TM gap above band 8 of a rectangular photonic crystal of round rods, with plane group pg

Light in the plane of an infinite crystal obeys −∇²E = (2πν)² εE, for the field perpendicular to the plane, where ν is 1 over the vacuum wavelength. The cell is spanned by perpendicular vectors of lengths 1 and 0.8. With centres in fractional coordinates, ε = 16 in discs of radius 0.15 centred at (0.45, 1/2) and (0.55, 0); ε = 16 in discs of radius 0.07 centred at (0.05, 0.05) and (0.95, 0.55); and ε = 1 elsewhere. Bound max ν₈(k) and min ν₉(k) over the Brillouin zone.

Bounds, including that on |k|, are rounded outwards (lower ones down, upper ones up). So are the percentages that bound gap/midgap, which come from the printed bounds on ν.

Wave vectors are listed in the reciprocal basis, so exp(2πi G·r) is periodic for integers G = (h, j), and |G|² = h² + 1.5625j². The discs fill f = 2×π×0.15²/0.8 ≈ 0.1767 and 2×π×0.07²/0.8 ≈ 0.03848 of the cell. So ε has mean 4.228 and Fourier coefficients 15 × Σ f F S, where F = 2J₁(x)/x at x = 2π|G| × radius, and S is the mean of exp(−2πi G·r) over the centres. These are the first few, with each entry calculated from unrounded values:

G | G² | x | F | S | coefficient
(1, 0) | 1 | 0.94, 0.44 | 0.893, 0.976 | −0.951, 0.951 | −1.715
(0, 1) | 1.5625 | 1.18, 0.55 | 0.836, 0.963 | 0, 0 | 0
(1, 1) | 2.5625 | 1.51, 0.70 | 0.741, 0.939 | 0.309i, −0.095 − 0.294i | −0.052 + 0.448i
(2, 0) | 4 | 1.88, 0.88 | 0.617, 0.906 | 0.809, 0.809 | 1.746
(2, 1) | 5.5625 | 2.22, 1.04 | 0.497, 0.871 | −0.588i, −0.182 − 0.559i | −0.091 − 1.056i
(0, 2) | 6.25 | 2.36, 1.10 | 0.449, 0.856 | 1, 0.809 − 0.588i | 1.591 − 0.291i
(1, 2) | 7.25 | 2.54, 1.18 | 0.384, 0.835 | −0.951, 0.769 − 0.559i | −0.598 − 0.269i

Write [g] for a function's matrix in the kept plane waves. Ritz's method, with [ε], gives upper bounds. By Cauchy–Schwarz, multiplication by a positive g is at least the operator that is [1/g]⁻¹ on those waves and 0 on the rest. Apply that to g = c − ε, with a constant c > 16. The omitted waves then decouple and see ε = c. So replacing [ε] by c − [1/g]⁻¹ gives lower bounds, so long as each omitted wave has |k + G|² ≥ cν².

Symmetry and time reversal leave 1/4 of the zone, a quadrilateral with corners Γ = (0, 0), X = (1/2, 0), Y = (0, 1/2) and S = (1/2, 1/2). There |k| ≤ 0.8004, so c = (least omitted |G| − 0.8004)²/1.04², rounded down, serves up to ν = 1.04. Where a coarse search puts the edges:

waves | next G² | c | ν₈ at Γ | ν₉ at X | time
15 | 6.25 | 2.67 | ≤ 1.129, no lower bound | ≤ 1.139, no lower bound | 4 ms
47 | 18.0625 | 11 | ≤ 0.764, no lower bound | ≤ 1.004, no lower bound | 8 ms
133 | 55.0625 | 40.5 | [0.730, 0.743] | [0.934, 0.954] | 65 ms
353 | 140.5625 | 113 | [0.7393, 0.7412] | [0.9470, 0.9504] | 0.7 s

With 353 waves, the symmetry points and corners have:

k | vacuum ν² | ν₈ | ν₉
Γ | 0, 1 (×2), 25/16 (×2), 41/16 (×4) | [0.739, 0.742] | [0.967, 0.973]
X | 1/4 (×2), 29/16 (×4), 9/4 (×2), 61/16 (×4) | [0.738, 0.741] | [0.947, 0.951]
Y | 0.39 (×2), 1.39 (×4), 3.52 (×2), 4.39 (×4) | [0.683, 0.686] | [0.961, 0.966]
S | 0.64 (×4), 2.64 (×4), 3.77 (×4) | [0.684, 0.687] | [0.955, 0.961]

The quadratic form is convex in k. So on a triangle, the top Ritz value in the centre's eight lowest states is greatest at a corner, and bounds ν₈ from above. Five triangles give ν₈ ≤ 0.7623, as the worst cell keeps the better bound that the same test gave on a larger cell, from which it was cut:

corners | its ν there | bound kept from a larger cell
Γ, (0, 1/4), (1/4, 1/4) | 0.7538, 0.7314, 0.7325 | –
Γ, X, (1/4, 1/4) | 0.7496, 0.7484, 0.7399 | –
(0, 1/4), Y, (1/4, 1/4) | 0.7308, 0.6970, 0.7316 | –
(1/4, 1/4), Y, S | 0.7356, 0.6969, 0.7002 | –
(1/4, 1/4), X, S | 0.7292, 0.7660, 0.7095 | 0.7623 on Γ, X, S

For ν₉, take the lower-bound form, replace it by its tangent in k at the centre, and add a large penalty, of rank eight, on its own eight lowest states there. The least eigenvalue is then at most ν₉², and concave in k, so it's least at a corner. Five triangles give ν₉ ≥ 0.9229:

corners | its ν there
Γ, Y, S | 0.9241, 0.9499, 0.9229
Γ, (1/4, 0), (1/4, 1/4) | 0.9631, 0.9583, 0.9418
(1/4, 0), X, (1/4, 1/4) | 0.9578, 0.9337, 0.9416
(1/4, 1/4), X, (1/2, 1/4) | 0.9455, 0.9346, 0.9452
(1/4, 1/4), (1/2, 1/4), S | 0.9455, 0.9451, 0.9466

Now bisect the worst cell repeatedly, each half keeping its parent's bound if that is better.

triangles | max ν₈ ≤ | min ν₉ ≥ | gap/midgap ≥ | time
2 + 2 | 0.7831 | 0.9174 | 15.7% | 0.4 s
5 + 5 | 0.7623 | 0.9229 | 19.0% | 1.3 s
20 + 20 | 0.7431 | 0.9451 | 23.9% | 6.4 s
80 + 80 | 0.7413 | 0.9470 | 24.3% | 25 s

So 0.7413 < ν < 0.9470 has no TM mode. Conversely ν₈ ≥ 0.7393 at Γ and ν₉ ≤ 0.9504 at X, which encloses both edges and limits the ratio to 25.0%. Before rounding, the cutoff's uncertainty in those two levels makes up nearly all of the enclosures' combined width. Those two Ritz states hold 97% and 74% of their electric energy where ε = 16.

With 147 waves and other sizes:

radius | max ν₈ | min ν₉
0.135, 0.055 | [0.774, 0.798] | [0.996, 1.024]
0.145, 0.065 | [0.741, 0.760] | [0.947, 0.978]
0.155, 0.075 | [0.712, 0.729] | [0.887, 0.932]
0.165, 0.085 | [0.687, 0.702] | [0.829, 0.863]

Raising ε anywhere lowers every frequency, so 0.798 < ν < 0.829 stays free of TM modes even if each radius errs independently by up to 0.015.